Thermal magnetization of the spin-½ transverse-field Ising antiferromagnet on the triangular lattice at T = 4

The infinite triangular lattice has a site at each integer (x,y). Bonds join sites that differ by (1,0), (0,1) or (1,−1). Each site has Pauli matrices X, Y, Z, and H is the sum of XᵢXⱼ over bonds and −3 Zᵢ over sites. Bound ⟨Z₁⟩, where spin 1 is on the site at (0,0), in any equilibrium state at temperature T = 4 that has all of H's symmetries.

Bounds are rounded outwards (lower ones down, upper ones up), unless marked "about". Gaps come from the printed numbers.

In equilibrium no local operator a can lower the free energy, which gives the energy–entropy balance ⟨a†[H,a]⟩/T ≥ ⟨a†a⟩ ln(⟨a†a⟩/⟨aa†⟩). The right side is convex, and so at least its tangent (1 + t)⟨a†a⟩ − c⟨aa†⟩ whenever c ≥ eᵗ.

Number the nearby sites 2 = (1,0), 3 = (−1,0), 4 = (0,1), 5 = (0,−1), 6 = (1,−1), 7 = (−1,1), 8 = (2,0), 9 = (1,1), 10 = (2,−1). Then [H, X₁] = −6iY₁ and [H, Z₁] = −2iY₁X₂ − 2iY₁X₃ − 2iY₁X₄ − 2iY₁X₅ − 2iY₁X₆ − 2iY₁X₇, and so on. Symmetry, with complex conjugation, reduces the averages needed below to m₁ = ⟨Z₁⟩ and m₂ = ⟨X₁X₂⟩. Each inequality is scaled to whole numbers.

For a lower bound:
a = X₂ + iY₂ has ⟨a†a⟩ = 2 − 2m₁, ⟨aa†⟩ = 2 + 2m₁ and ⟨a†[H,a]⟩ = −12 + 12m₁ − 12m₂, and with t = −1/2, c = 5/8 gives −11 + 21m₁ − 12m₂ ≥ 0.
The positive operator (1 + X₂X₄)(1 + X₁X₄) gives 1 + 3m₂ ≥ 0.
Added with weights 1, 4, these make −7 + 21m₁ ≥ 0. So m₁ ≥ 1/3.

For an upper bound:
a = X₂ − iY₂ has ⟨a†a⟩ = 2 + 2m₁, ⟨aa†⟩ = 2 − 2m₁ and ⟨a†[H,a]⟩ = 12 + 12m₁ − 12m₂, and with t = 2, c = 15/2 gives 4 − 6m₁ − m₂ ≥ 0.
The positive operator (1 + X₂X₄)(1 + X₁X₄) gives 1 + 3m₂ ≥ 0.
Added with weights 3, 1, these make 13 − 18m₁ ≥ 0. So m₁ ≤ 13/18, about 0.722.

Imposing this for every a on k connected sites, at 12 equally spaced t up to ±2.2, with stationarity and positive density matrices on k + 1 sites, is a semidefinite program. Gaps are relative to the last interval's midpoint, 0.568.
k | shapes of k sites | unknown averages | m₁ ≥ | m₁ ≤ | gap | time
1 | 1 | 4 | 0.238 | 0.766 | 93% | 0.06 s
2 | 1 | 23 | 0.414 | 0.677 | 46% | 0.1 s
3 | 3 | 168 | 0.482 | 0.654 | 30% | 4 s

At k = 3, the range is [−0.944, 0.975] without the balance inequalities, [0.482, 0.975] with only the negative t, [0.340, 0.654] with only the positive t, and [0.480, 0.662] with four t up to ±1.8. Leaving out stationarity gives [0.465, 0.656]. At other temperatures, with the t spaced to suit, it is [0.174, 0.193] at T = 16, [0.310, 0.377] at T = 8, [0.649, 0.901] at T = 2 and [0.766, 0.973] at T = 1.